# A lower bound from separate bonds, with squares for the couplings between them: one Ge–C σ bond and one Ge–H σ bond of methylgermane with its Ge–H8 bond stretched to 1.70 Å

Methylgermane (CH₆Ge, SMILES C[GeH3]), with its Ge–H8 bond stretched from 1.49 to 1.70 Å. Bond lengths in Å: C–Ge 1.96. We keep 4 electrons in 4 atom-centred combinations of RHF/def2-SVP orbitals, and freeze the other 40. They are 1 = sp(C→Ge), 2 = sp(Ge→C), 3 = sp(Ge→H8), 4 = s(H8). Only the Coulomb integrals (pp|qq) and the larger exchange integrals (pq|pq) are kept, and the mean field of the others is included in h.

H = Σ h_pq E_pq + ½ Σ (pq|rs) (E_pq E_rs − δ_qr E_ps), where E_pq = a†_p↑ a_q↑ + a†_p↓ a_q↓. It is defined by these rounded integrals, in units of 10 millihartree, with h_pq = h_qp and (pq|rs) = (qp|rs) = (rs|pq). Any others are zero.
h11 = −139, h22 = −123, h33 = −122, h44 = −129, h12 = −27, h13 = −3, h14 = −1, h23 = −6, h24 = −2, h34 = −23
(11|11) = 73, (11|22) = 37, (11|33) = 26, (11|44) = 19, (22|22) = 45, (22|33) = 36, (22|44) = 26, (33|33) = 44, (33|44) = 36, (44|44) = 73
(23|23) = 4

Proved bounds are rounded outwards, the gaps between them come from the printed numbers, and a number after “at most” is rounded up. Means, estimates and other approximate numbers below are rounded one at a time, so a list of them can miss its exact total in the last digit, and one that shows as zero may just be small. The bounds and gains that are used to compare choices come from unrounded coefficients, so a proof with rounded ones can differ from them. Choices that are combined are tuned again together, so their gains do not simply add.

The aim is to bound the lowest energy E of 4 electrons from below, while solving nothing larger than two orbitals. Write E12 for E_pq with p = 1 and q = 2, n1 = E11, T12 = E12 + E21, d1 = n1 (n1 − 1)/2 for double occupation, and |X|² = X†X.

An exchange integral K = (pq|pq) contributes −½ K n_p n_q − 2K S_p·S_q + K P_pq to H, where S_p is the spin in orbital p and P_pq = (E_pq² + E_qp²)/2 moves a pair. Between fragments, count its first term as part of the Coulomb repulsion.

## Choosing the fragments

Keep together pairs of orbitals that form bonds in the Hartree–Fock state, and give each fragment the number of electrons that it has there, rounded:
A: orbitals 1 and 2, joined by h12 = −27, with two electrons
B: orbitals 3 and 4, joined by h34 = −23, with two electrons
Solving each bond in the mean field of the rest gives occupations near m = (1.2, 0.8, 0.9, 1.1). The potential that these put on each orbital from the other fragments is (44.3, 59.2, 58.4, 43.6). Measure each fragment's excess of electrons Q, and each bond's dipole D, from them:
QA = n1 + n2 − 2, QB = n3 + n4 − 2
DA = (n1 − n2)/2 − 0.2, DB = (n3 − n4)/2 + 0.1

Then, with the mean field's double counting as the constant,
H = −100.52 + HA + HB + W − 3 T13 − T14 − 6 T23 − 2 T24 − 8 S2·S3 + 4 P23
HA = −94.7 n1 − 63.8 n2 + 73 d1 + 45 d2 + 37 n1 n2 − 27 T12
HB = −63.6 n3 − 85.4 n4 + 44 d3 + 73 d4 + 36 n3 n4 − 23 T34
W = 26.25 QA QB + 7.5 QA DB − 7.5 QB DA − DA DB

## A trial state

Each bond's lowest singlet comes from a 3 × 3 matrix. With the electrons created in the order of their orbitals, up before down, the fragments' states are close to
φA = 50|20⟩ + 47|↑↓⟩ − 47|↓↑⟩ + 30|02⟩, with ⟨HA⟩ ≈ −167.33 and ⟨DA²⟩ ≈ 0.39
φB = 35|20⟩ + 50|↑↓⟩ − 50|↓↑⟩ + 45|02⟩, with ⟨HB⟩ ≈ −149.45 and ⟨DB²⟩ ≈ 0.38
From the unrounded means, their product Φ has an energy of about −417.30. Mixing in a little of what the couplings do to it, in amounts that are tuned numerically with the whole of H, gives
ψ = (1 + 0.06 E23 + 0.02 E24 + 0.04 E31 + 0.06 E32 + 0.02 E41) Φ
and summing exactly over its determinants shows that E ≤ −417.81.

## A first bound

Each T lies between −2 and 2, so the hops between fragments contribute at least −24. Each P_pq − 2 S_p·S_q is at least −1, as its two parts act on different occupations, so the exchange contributes at least −4. W has only cross terms, and since 2xy ≥ −x² − y², it becomes a sum of squares once enough of each Q² and D² is added. What is added is subtracted from that fragment's Hamiltonian. The amounts are tuned numerically. A Q² costs nothing so long as the fragment still prefers its own number of electrons, but a D² costs its mean value, so the tuning keeps those small.

Completing squares exactly, with the last Q eliminated, confirms that
W + 34.3 QA² + 31.7 QB² + 1.2 DA² + 1.3 DB² ≥ 0.
Subtract from each fragment's Hamiltonian all the terms that were added for it to complete squares, and also μQ, with μ = −11, which changes nothing as the Q add up to zero. Its lowest levels with each number of electrons, rounded down, are then these.

| fragment | 0 | 1 | 2 | 3 | 4 |
| --- | --- | --- | --- | --- | --- |
| A | −159.25 | −155.89 | −167.81 | −155.43 | −166.25 |
| B | −148.82 | −142.94 | −149.96 | −137.34 | −141.82 |

Adding the lowest of each gives E ≥ −100.52 − 24 − 4 − 167.81 − 149.96 = −446.29.

The lower bound is at most 28.48 below the upper bound. Evaluating each nonnegative part in ψ shows where that slack lies.

| part | slack |
| --- | --- |
| the bound on the hops | 23.05 |
| the bound on the exchange | 4.02 |
| the quadratic form | 1.23 |
| fragment A, above its lowest level | 0.09 |
| fragment B, above its lowest level | 0.08 |
| rounding of the total and of the rows above | 0.01 |

## What to improve

The couplings lower the energy from Φ to ψ by only about 0.51, as they act at second order, while this bound pays for them at first order. The cure is to use squares whose large part gives zero on Φ.

For the hops, it may help to use each bond's bonding and antibonding orbitals, which are nearly full and nearly empty unless the bond is stretched. Name them after the bond, with a star for antibonding. Before normalizing, simple ones are
A = (4, 3) and A* = (3, −4) on orbitals 1 and 2, with ⟨nA*⟩ ≈ 0.02 in φA
B = (1, 1) and B* = (1, −1) on orbitals 3 and 4, with ⟨nB*⟩ ≈ 0.03 in φB
Between the normalized orbitals, the hops are
−(40/√50) T(A, B) − (20/√50) T(A, B*) + (20/√50) T(A*, B) + (10/√50) T(A*, B*)

With the best coefficients, better squares would gain this much (computed, not proved).

| better squares for | gain |
| --- | --- |
| the hops as they stand | 14.15 |
| the hops in terms of bonding and antibonding orbitals | 21.69 |
| the exchange | 3.57 |
| the dipoles | 0.91 |

Combined with the exchange and the dipoles, the two ways of treating the hops would gain about 20.24 and 26.77 in all, when tuned together. Treat the hops in terms of bonding and antibonding orbitals, the exchange and the dipoles.

Besides rounding, two things can make a proof fall short: its tuning leaves safety margins, and it doesn't split a coupling between two fragments if either unrounded part would be under a fifth of it.

## Squares for the hops that Pauli's principle blocks

A hop τ T between two nearly full orbitals p and q can hardly act. Summing over spin, |α a_p† − τ a_q†|²/α = τ T_pq + α (2 − n_p) + (τ²/α)(2 − n_q), in which both new terms nearly vanish on Φ. Between two nearly empty orbitals, use |α a_p + τ a_q|²/α in the same way. With α tuned, and rounding up,
−(40/√50) T(A, B) + 6.79(2 − nA) + 4.72(2 − nB) ≥ 0
(10/√50) T(A*, B*) + 1.6 nA* + 1.25 nB* ≥ 0

## Squares for the charge transfer

Let [Q > 0] and [Q < 0] project on too many and too few electrons in the fragment of orbital p. Removing an electron from p either starts from Q > 0 or ends at Q < 0, so, summing over spin,
|α a_p [Q > 0] + τ a_q|²/α + |α′ a_p† [Q < 0] − τ a_q†|²/α′ = τ T_pq + α n_p [Q > 0] + (τ²/α) n_q + α′ (2 − n_p) [Q < 0] + (τ²/α′)(2 − n_q).
The terms with α and α′ act only on ionized fragments, whose levels have room to come down. A hop's coefficient can be split into a part τ for each of its ends, to use the room in both fragments. With tuned values, and rounding up,
−(10/√50) T(A, B*) + 2.1 nA [QA > 0] + 0.96 nB* + 16(2 − nA) [QA < 0] + 0.13(2 − nB*) ≥ 0
−(10/√50) T(A, B*) + 15 nB* [QB > 0] + 0.14 nA + 1.9(2 − nB*) [QB < 0] + 1.06(2 − nA) ≥ 0
(12/√50) T(A*, B) + 16 nA* [QA > 0] + 0.18 nB + 2.9(2 − nA*) [QA < 0] + (2 − nB) ≥ 0
(8/√50) T(A*, B) + 1.7 nB [QB > 0] + 0.76 nA* + 11(2 − nB) [QB < 0] + 0.12(2 − nA*) ≥ 0

## Squares for the exchange

The spin S_p of one orbital in a bond turns the bond's singlet into its triplet. So does the anti-Hermitian spin current S_pq − S_qp, where S_pq = ½ a_p† σ a_q with σ the Pauli matrices. A combination Y of the two annihilates the singlet if, apart from its sign, the current's coefficient is the covalent amplitude divided by the sum of the ionic ones. Rounding that gives
Y2 = S2 + 0.59(S12 − S21)
Y3 = S3 − 0.63(S34 − S43)

For a spin S_r in another fragment, summing over components, |α Y_p + ½ τ S_r|²/α = τ S_p·S_r + α |Y_p|² + (τ²/4α) S_r², and α can grow until an excited level of p's fragment comes down to its ground state. With tuned values, and rounding up,
−4 S2·S3 + 17|Y2|² + 0.24 S3² ≥ 0
−4 S2·S3 + 16|Y3|² + 0.25 S2² ≥ 0

Removing a pair from orbital p, with b_p = a_p↓ a_p↑, either starts from Q > 0 in its fragment or ends at Q < −1. With brackets for the projectors on these, and e_p = 1 − n_p + d_p for an empty orbital, the squares |α b_p [Q > 0] + τ b_q|²/α + |α′ b_p† [Q < −1] + τ b_q†|²/α′ give, after rounding up,
2 P23 + 6.8 d2 [QA > 0] + 0.59 d3 + 31 e2 [QA < −1] + 0.13 e3 ≥ 0
2 P23 + 6.1 d3 [QB > 0] + 0.66 d2 + 27 e3 [QB < −1] + 0.15 e2 ≥ 0

## Squares for the dispersion

Give half of each product of two dipoles to each of its bonds. The terms of W with a dipole are then Σ D V, where the fields are
VA = −7.5 QB − 0.5 DB
VB = 7.5 QA − 0.5 DA
D doesn't vanish on a bond's state φ, but the anti-Hermitian current E_pq − E_qp excites φ in nearly the same way. So R = D + y (E_pq − E_qp) nearly annihilates it, when y minimizes the length of Rφ:
RA = DA − 0.41(E12 − E21), with ⟨|RA|²⟩ ≈ 0.001 in φA
RB = DB − 0.4(E34 − E43), with ⟨|RB|²⟩ ≈ 0.001 in φB
The current drops out of the cross term of the square w |R + V/2w|² = w |R|² + D V + V²/4w, because it commutes with V. That replaces D V by −V²/4w, a polarization energy, and subtracts w |R|² from the bond's Hamiltonian. So w can grow until that brings one of the bond's other levels down to φ. Tuning all the coefficients together gives w = 9.1 for A and w = 8 for B. What is left of W is its terms with two Q, which we call W′.

## The improved bound

Completing squares exactly, with the last Q eliminated, confirms that
W′ − VA²/36.4 − VB²/32 + 14.8 QA² + 15.6 QB² + 0.1 DA² + 0.1 DB² ≥ 0.
Subtract from each fragment's Hamiltonian all the terms that were added for it to complete squares, and also μQ, with μ = −10, which changes nothing as the Q add up to zero. Its lowest levels with each number of electrons, rounded down, are then these.

| fragment | 0 | 1 | 2 | 3 | 4 |
| --- | --- | --- | --- | --- | --- |
| A | −164.46 | −166.94 | −168.42 | −167.69 | −139.23 |
| B | −147.12 | −149.35 | −150.69 | −150.19 | −124.36 |

Adding the lowest of each gives E ≥ −100.52 − 168.42 − 150.69 = −419.63.

The lower bound is at most 1.82 below the upper bound. Evaluating each nonnegative part in ψ shows where that slack lies.

| part | slack |
| --- | --- |
| the squares for T(A, B) | 0.28 |
| the squares for T(A, B*) | 0.27 |
| the squares for T(A*, B) | 0.30 |
| the squares for T(A*, B*) | 0.08 |
| the squares for S2·S3 | 0.26 |
| the squares for P23 | 0.28 |
| the square with RA | 0.02 |
| the square with RB | 0.02 |
| the quadratic form | 0.08 |
| fragment A, above its lowest level | 0.10 |
| fragment B, above its lowest level | 0.13 |

## Result

So −419.63 ≤ E ≤ −417.81 is proved for this Hamiltonian. The window is 1.82 wide (about 18 millihartree). Diagonalizing in floating point gives E ≈ −417.87, which isn't part of the proof.

# The same method for one Ge–C σ bond and one Ge–H σ bond of methylgermane with its Ge–H8 bond stretched to 2.25 Å

Methylgermane (CH₆Ge, SMILES C[GeH3]), with its Ge–H8 bond stretched from 1.49 to 2.25 Å. Bond lengths in Å: C–Ge 1.96. We keep 4 electrons in 4 atom-centred combinations of RHF/def2-SVP orbitals, and freeze the other 40. They are 1 = sp(C→Ge), 2 = sp(Ge→C), 3 = sp(Ge→H8), 4 = s(H8). Only the Coulomb integrals (pp|qq) and the larger exchange integrals (pq|pq) are kept, and the mean field of the others is included in h.

H = Σ h_pq E_pq + ½ Σ (pq|rs) (E_pq E_rs − δ_qr E_ps), where E_pq = a†_p↑ a_q↑ + a†_p↓ a_q↓. It is defined by these rounded integrals, in units of 10 millihartree, with h_pq = h_qp and (pq|rs) = (qp|rs) = (rs|pq). Any others are zero.
h11 = −136, h22 = −119, h33 = −116, h44 = −115, h12 = −28, h13 = −1, h14 = −1, h23 = −6, h24 = −1, h34 = −13
(11|11) = 72, (11|22) = 38, (11|33) = 26, (11|44) = 17, (22|22) = 45, (22|33) = 35, (22|44) = 21, (33|33) = 42, (33|44) = 29, (44|44) = 64
(23|23) = 4

The aim is to bound the lowest energy E of 4 electrons from below, while solving nothing larger than two orbitals.

## Choosing the fragments

Keep together pairs of orbitals that form bonds in the Hartree–Fock state, and give each fragment the number of electrons that it has there, rounded:
A: orbitals 1 and 2, joined by h12 = −28, with two electrons
B: orbitals 3 and 4, joined by h34 = −13, with two electrons
Solving each bond in the mean field of the rest gives occupations near m = (1.2, 0.8, 0.9, 1.1). The potential that these put on each orbital from the other fragments is (42.1, 52.8, 57.6, 37.2). Measure each fragment's excess of electrons Q, and each bond's dipole D, from them:
QA = n1 + n2 − 2, QB = n3 + n4 − 2
DA = (n1 − n2)/2 − 0.2, DB = (n3 − n4)/2 + 0.1

Then, with the mean field's double counting as the constant,
H = −92.76 + HA + HB + W − T13 − T14 − 6 T23 − T24 − 8 S2·S3 + 4 P23
HA = −93.9 n1 − 66.2 n2 + 72 d1 + 45 d2 + 38 n1 n2 − 28 T12
HB = −58.4 n3 − 77.8 n4 + 42 d3 + 64 d4 + 29 n3 n4 − 13 T34
W = 24.25 QA QB + 10.5 QA DB − 5.5 QB DA − 3 DA DB

## A trial state

Each bond's lowest singlet comes from a 3 × 3 matrix. With the electrons created in the order of their orbitals, up before down, the fragments' states are close to
φA = 50|20⟩ + 48|↑↓⟩ − 48|↓↑⟩ + 33|02⟩, with ⟨HA⟩ ≈ −170.00 and ⟨DA²⟩ ≈ 0.41
φB = 26|20⟩ + 50|↑↓⟩ − 50|↓↑⟩ + 40|02⟩, with ⟨HB⟩ ≈ −124.34 and ⟨DB²⟩ ≈ 0.30
From the unrounded means, their product Φ has an energy of about −387.11. Mixing in a little of what the couplings do to it, in amounts that are tuned numerically with the whole of H, gives
ψ = (1 − 0.03 E13 + 0.07 E23 + 0.04 E31 + 0.07 E32 + 0.02 E41) Φ
and summing exactly over its determinants shows that E ≤ −387.64.

## A first bound

Each T lies between −2 and 2, so the hops between fragments contribute at least −18. Each P_pq − 2 S_p·S_q is at least −1, as its two parts act on different occupations, so the exchange contributes at least −4.

Completing squares exactly, with the last Q eliminated, confirms that
W + 35.9 QA² + 24.6 QB² + 1.9 DA² + 3 DB² ≥ 0.
Subtract from each fragment's Hamiltonian all the terms that were added for it to complete squares, and also μQ, with μ = −13, which changes nothing as the Q add up to zero. Its lowest levels with each number of electrons, rounded down, are then these.

| fragment | 0 | 1 | 2 | 3 | 4 |
| --- | --- | --- | --- | --- | --- |
| A | −169.68 | −160.58 | −170.79 | −157.11 | −168.88 |
| B | −124.43 | −122.53 | −125.27 | −118.78 | −122.83 |

Adding the lowest of each gives E ≥ −92.76 − 18 − 4 − 170.79 − 125.27 = −410.82.

The lower bound is at most 23.18 below the upper bound.

| part | slack |
| --- | --- |
| the bound on the hops | 16.99 |
| the bound on the exchange | 4.02 |
| the quadratic form | 1.97 |
| fragment A, above its lowest level | 0.12 |
| fragment B, above its lowest level | 0.08 |

## What to improve

The couplings lower the energy from Φ to ψ by only about 0.53, as they act at second order, while this bound pays for them at first order.

For the hops, it may help to use each bond's bonding and antibonding orbitals, which are nearly full and nearly empty unless the bond is stretched. Before normalizing, simple ones are
A = (4, 3) and A* = (3, −4) on orbitals 1 and 2, with ⟨nA*⟩ ≈ 0.02 in φA
B = (1, 1) and B* = (1, −1) on orbitals 3 and 4, with ⟨nB*⟩ ≈ 0.09 in φB
Between the normalized orbitals, the hops are
−(29/√50) T(A, B) − (15/√50) T(A, B*) + (22/√50) T(A*, B) + (20/√50) T(A*, B*)

With the best coefficients, better squares would gain this much (computed, not proved).

| better squares for | gain |
| --- | --- |
| the hops as they stand | 10.68 |
| the hops in terms of bonding and antibonding orbitals | 15.07 |
| the exchange | 3.47 |
| the dipoles | 1.55 |

Combined with the exchange and the dipoles, the two ways of treating the hops would gain about 17.11 and 20.49 in all, when tuned together. Treat the hops in terms of bonding and antibonding orbitals, the exchange and the dipoles.

## Squares for the hops that Pauli's principle blocks

With α tuned, and rounding up,
−(29/√50) T(A, B) + 6.22(2 − nA) + 2.71(2 − nB) ≥ 0
(20/√50) T(A*, B*) + 4.08 nA* + 1.97 nB* ≥ 0

## Squares for the charge transfer

With tuned values, and rounding up,
−(7/√50) T(A, B*) + 2.1 nA [QA > 0] + 0.47 nB* + 9.4(2 − nA) [QA < 0] + 0.11(2 − nB*) ≥ 0
−(8/√50) T(A, B*) + 9.4 nB* [QB > 0] + 0.14 nA + 1.4(2 − nB*) [QB < 0] + 0.92(2 − nA) ≥ 0
(22/√50) T(A*, B) + 21 nA* [QA > 0] + 0.47 nB + 6.9(2 − nA*) [QA < 0] + 1.41(2 − nB) ≥ 0

## Squares for the exchange

The spin S_p of one orbital in a bond turns the bond's singlet into its triplet. So does the anti-Hermitian spin current S_pq − S_qp, where S_pq = ½ a_p† σ a_q with σ the Pauli matrices. A combination Y of the two annihilates the singlet if, apart from its sign, the current's coefficient is the covalent amplitude divided by the sum of the ionic ones. Rounding that gives
Y2 = S2 + 0.58(S12 − S21)

With tuned values, and rounding up,
−8 S2·S3 + 24|Y2|² + 0.67 S3² ≥ 0

Removing a pair from orbital p, with b_p = a_p↓ a_p↑, either starts from Q > 0 in its fragment or ends at Q < −1. With brackets for the projectors on these, and e_p = 1 − n_p + d_p for an empty orbital, the squares |α b_p [Q > 0] + τ b_q|²/α + |α′ b_p† [Q < −1] + τ b_q†|²/α′ give
4 P23 + 7.69 d2 [QA > 0] + 2.09 d3 + 46 e2 [QA < −1] + 0.35 e3 ≥ 0

## Squares for the dispersion

The terms of W with a dipole are then Σ D V, where the fields are
VA = −5.5 QB − 1.5 DB
VB = 10.5 QA − 1.5 DA
D doesn't vanish on a bond's state φ, but the anti-Hermitian current E_pq − E_qp excites φ in nearly the same way. So R = D + y (E_pq − E_qp) nearly annihilates it, when y minimizes the length of Rφ:
RA = DA − 0.42(E12 − E21), with ⟨|RA|²⟩ ≈ 0.002 in φA
RB = DB − 0.32(E34 − E43), with ⟨|RB|²⟩ ≈ 0.004 in φB
Tuning all the coefficients together gives w = 6.3 for A and w = 11.2 for B.

## The improved bound

Completing squares exactly, with the last Q eliminated, confirms that
W′ − VA²/25.2 − VB²/44.8 + 11.6 QA² + 18.2 QB² + 0.2 DA² + 0.3 DB² ≥ 0.
Subtract from each fragment's Hamiltonian all the terms that were added for it to complete squares, and also μQ, with μ = −15, which changes nothing as the Q add up to zero. Its lowest levels with each number of electrons, rounded down, are then these.

| fragment | 0 | 1 | 2 | 3 | 4 |
| --- | --- | --- | --- | --- | --- |
| A | −169.54 | −170.53 | −170.75 | −169.23 | −130.19 |
| B | −114.53 | −126.84 | −126.94 | −126.19 | −120.03 |

Adding the lowest of each gives E ≥ −92.76 − 170.75 − 126.94 = −390.45.

The lower bound is at most 2.81 below the upper bound.

| part | slack |
| --- | --- |
| the squares for T(A, B) | 0.35 |
| the squares for T(A, B*) | 0.30 |
| the squares for T(A*, B) | 0.62 |
| the squares for T(A*, B*) | 0.27 |
| the squares for S2·S3 | 0.39 |
| the squares for P23 | 0.31 |
| the square with RA | 0.05 |
| the square with RB | 0.07 |
| the quadratic form | 0.14 |
| fragment A, above its lowest level | 0.17 |
| fragment B, above its lowest level | 0.14 |

## Result

So −390.45 ≤ E ≤ −387.64 is proved for this Hamiltonian. The window is 2.81 wide (about 28 millihartree). Diagonalizing in floating point gives E ≈ −387.71, which isn't part of the proof.

# The same method for one Ge–C σ bond and one Ge–H σ bond of methylgermane with its Ge–H8 bond stretched to 3.15 Å

Methylgermane (CH₆Ge, SMILES C[GeH3]), with its Ge–H8 bond stretched from 1.49 to 3.15 Å. Bond lengths in Å: C–Ge 1.96. We keep 4 electrons in 4 atom-centred combinations of RHF/def2-SVP orbitals, and freeze the other 40. They are 1 = sp(C→Ge), 2 = sp(Ge→C), 3 = p(Ge→H8), 4 = s(H8). Only the Coulomb integrals (pp|qq) and the larger exchange integrals (pq|pq) are kept, and the mean field of the others is included in h.

H = Σ h_pq E_pq + ½ Σ (pq|rs) (E_pq E_rs − δ_qr E_ps), where E_pq = a†_p↑ a_q↑ + a†_p↓ a_q↓. It is defined by these rounded integrals, in units of 10 millihartree, with h_pq = h_qp and (pq|rs) = (qp|rs) = (rs|pq). Any others are zero.
h11 = −132, h22 = −114, h33 = −105, h44 = −99, h12 = −28, h23 = −5, h24 = −1, h34 = −6
(11|11) = 72, (11|22) = 38, (11|33) = 25, (11|44) = 14, (22|22) = 45, (22|33) = 34, (22|44) = 17, (33|33) = 38, (33|44) = 21, (44|44) = 56
(23|23) = 3

The aim is to bound the lowest energy E of 4 electrons from below, while solving nothing larger than two orbitals.

## Choosing the fragments

Keep together pairs of orbitals that form bonds in the Hartree–Fock state, and give each fragment the number of electrons that it has there, rounded:
A: orbitals 1 and 2, joined by h12 = −28, with two electrons
B: orbitals 3 and 4, joined by h34 = −6, with two electrons
Solving each bond in the mean field of the rest gives occupations near m = (1.2, 0.8, 0.9, 1.1). The potential that these put on each orbital from the other fragments is (37.9, 47.95, 56, 30.4). Measure each fragment's excess of electrons Q, and each bond's dipole D, from them:
QA = n1 + n2 − 2, QB = n3 + n4 − 2
DA = (n1 − n2)/2 − 0.2, DB = (n3 − n4)/2 + 0.1

Then, with the mean field's double counting as the constant,
H = −83.84 + HA + HB + W − 5 T23 − T24 − 6 S2·S3 + 3 P23
HA = −94.1 n1 − 66.05 n2 + 72 d1 + 45 d2 + 38 n1 n2 − 28 T12
HB = −49 n3 − 68.6 n4 + 38 d3 + 56 d4 + 21 n3 n4 − 6 T34
W = 22.125 QA QB + 13.25 QA DB − 5.25 QB DA − 4.5 DA DB

## A trial state

Each bond's lowest singlet comes from a 3 × 3 matrix. With the electrons created in the order of their orbitals, up before down, the fragments' states are close to
φA = 50|20⟩ + 48|↑↓⟩ − 48|↓↑⟩ + 33|02⟩, with ⟨HA⟩ ≈ −170.11 and ⟨DA²⟩ ≈ 0.41
φB = 14|20⟩ + 50|↑↓⟩ − 50|↓↑⟩ + 29|02⟩, with ⟨HB⟩ ≈ −101.81 and ⟨DB²⟩ ≈ 0.16
From the unrounded means, their product Φ has an energy of about −355.77. Mixing in a little of what the couplings do to it, in amounts that are tuned numerically with the whole of H, gives
ψ = (1 − 0.04 E13 + 0.09 E23 + 0.02 E24 + 0.03 E31 + 0.06 E32) Φ
and summing exactly over its determinants shows that E ≤ −356.36.

## A first bound

Each T lies between −2 and 2, so the hops between fragments contribute at least −12. Each P_pq − 2 S_p·S_q is at least −1, as its two parts act on different occupations, so the exchange contributes at least −3.

Completing squares exactly, with the last Q eliminated, confirms that
W + 35.8 QA² + 17.6 QB² + 2.3 DA² + 5.4 DB² ≥ 0.
Subtract from each fragment's Hamiltonian all the terms that were added for it to complete squares, and also μQ, with μ = −13, which changes nothing as the Q add up to zero. Its lowest levels with each number of electrons, rounded down, are then these.

| fragment | 0 | 1 | 2 | 3 | 4 |
| --- | --- | --- | --- | --- | --- |
| A | −169.30 | −160.66 | −171.06 | −157.20 | −168.60 |
| B | −96.46 | −101.84 | −102.82 | −99.41 | −101.66 |

Adding the lowest of each gives E ≥ −83.84 − 12 − 3 − 171.06 − 102.82 = −372.72.

The lower bound is at most 16.36 below the upper bound.

| part | slack |
| --- | --- |
| the bound on the hops | 10.78 |
| the bound on the exchange | 3.02 |
| the quadratic form | 2.19 |
| fragment A, above its lowest level | 0.19 |
| fragment B, above its lowest level | 0.17 |
| rounding of the total and of the rows above | 0.01 |

## What to improve

The couplings lower the energy from Φ to ψ by only about 0.59, as they act at second order, while this bound pays for them at first order.

For the hops, it may help to use each bond's bonding and antibonding orbitals, which are nearly full and nearly empty unless the bond is stretched. Before normalizing, simple ones are
A = (4, 3) and A* = (3, −4) on orbitals 1 and 2, with ⟨nA*⟩ ≈ 0.02 in φA
B = (3, 4) and B* = (4, −3) on orbitals 3 and 4, with ⟨nB*⟩ ≈ 0.29 in φB
Between the normalized orbitals, the hops are
−2.28 T(A, B) − 2.04 T(A, B*) + 3.04 T(A*, B) + 2.72 T(A*, B*)

With the best coefficients, better squares would gain this much (computed, not proved).

| better squares for | gain |
| --- | --- |
| the hops as they stand | 7.45 |
| the hops in terms of bonding and antibonding orbitals | 8.43 |
| the exchange | 2.64 |
| the dipoles | 1.66 |

Combined with the exchange and the dipoles, the two ways of treating the hops would gain about 12.82 and 12.94 in all, when tuned together. Treat the hops in terms of bonding and antibonding orbitals, the exchange and the dipoles.

## Squares for the hops that Pauli's principle blocks

With α tuned, and rounding up,
−2.28 T(A, B) + 5.4(2 − nA) + 0.97(2 − nB) ≥ 0
2.72 T(A*, B*) + 5.9 nA* + 1.26 nB* ≥ 0

Bond B doesn't fit that premise well: 2 − nB and nB* both have a mean of about 0.29 in Φ, so its terms don't nearly vanish, and its squares, though still valid, can leave more slack.

## Squares for the charge transfer

With tuned values, and rounding up,
−0.76 T(A, B*) + 1.6 nA [QA > 0] + 0.37 nB* + 5.1(2 − nA) [QA < 0] + 0.12(2 − nB*) ≥ 0
−1.28 T(A, B*) + 6.9 nB* [QB > 0] + 0.24 nA + 1.37(2 − nB*) [QB < 0] + 1.2(2 − nA) ≥ 0
1.72 T(A*, B) + 9.6 nA* [QA > 0] + 0.31 nB + 4.9(2 − nA*) [QA < 0] + 0.61(2 − nB) ≥ 0
1.32 T(A*, B) + 1.8 nB [QB > 0] + 0.97 nA* + 6.7(2 − nB) [QB < 0] + 0.27(2 − nA*) ≥ 0

## Squares for the exchange

The spin S_p of one orbital in a bond turns the bond's singlet into its triplet. So does the anti-Hermitian spin current S_pq − S_qp, where S_pq = ½ a_p† σ a_q with σ the Pauli matrices. A combination Y of the two annihilates the singlet if, apart from its sign, the current's coefficient is the covalent amplitude divided by the sum of the ionic ones. Rounding that gives
Y2 = S2 + 0.58(S12 − S21)

With tuned values, and rounding up,
−6 S2·S3 + 17|Y2|² + 0.53 S3² ≥ 0

Removing a pair from orbital p, with b_p = a_p↓ a_p↑, either starts from Q > 0 in its fragment or ends at Q < −1. With brackets for the projectors on these, and e_p = 1 − n_p + d_p for an empty orbital, the squares |α b_p [Q > 0] + τ b_q|²/α + |α′ b_p† [Q < −1] + τ b_q†|²/α′ give
3 P23 + 4.34 d2 [QA > 0] + 2.08 d3 + 17 e2 [QA < −1] + 0.53 e3 ≥ 0

## Squares for the dispersion

The terms of W with a dipole are then Σ D V, where the fields are
VA = −5.25 QB − 2.25 DB
VB = 13.25 QA − 2.25 DA
D doesn't vanish on a bond's state φ, but the anti-Hermitian current E_pq − E_qp excites φ in nearly the same way. So R = D + y (E_pq − E_qp) nearly annihilates it, when y minimizes the length of Rφ:
RA = DA − 0.42(E12 − E21), with ⟨|RA|²⟩ ≈ 0.002 in φA
RB = DB − 0.21(E34 − E43), with ⟨|RB|²⟩ ≈ 0.011 in φB
Tuning all the coefficients together gives w = 9.6 for A and w = 11.9 for B.

## The improved bound

Completing squares exactly, with the last Q eliminated, confirms that
W′ − VA²/38.4 − VB²/47.6 + 23.3 QA² + 5 QB² + 0.5 DA² + 0.4 DB² ≥ 0.
Subtract from each fragment's Hamiltonian all the terms that were added for it to complete squares, and also μQ, with μ = −13, which changes nothing as the Q add up to zero. Its lowest levels with each number of electrons, rounded down, are then these.

| fragment | 0 | 1 | 2 | 3 | 4 |
| --- | --- | --- | --- | --- | --- |
| A | −170.35 | −171.46 | −171.78 | −170.90 | −159.87 |
| B | −66.20 | −104.13 | −104.28 | −103.57 | −74.69 |

Adding the lowest of each gives E ≥ −83.84 − 171.78 − 104.28 = −359.9.

The lower bound is at most 3.54 below the upper bound.

| part | slack |
| --- | --- |
| the squares for T(A, B) | 0.41 |
| the squares for T(A, B*) | 0.61 |
| the squares for T(A*, B) | 0.75 |
| the squares for T(A*, B*) | 0.37 |
| the squares for S2·S3 | 0.38 |
| the squares for P23 | 0.19 |
| the square with RA | 0.04 |
| the square with RB | 0.19 |
| the quadratic form | 0.22 |
| fragment A, above its lowest level | 0.19 |
| fragment B, above its lowest level | 0.18 |
| rounding of the total and of the rows above | 0.01 |

## Result

So −359.90 ≤ E ≤ −356.36 is proved for this Hamiltonian. The window is 3.54 wide (about 35 millihartree). Diagonalizing in floating point gives E ≈ −356.43, which isn't part of the proof.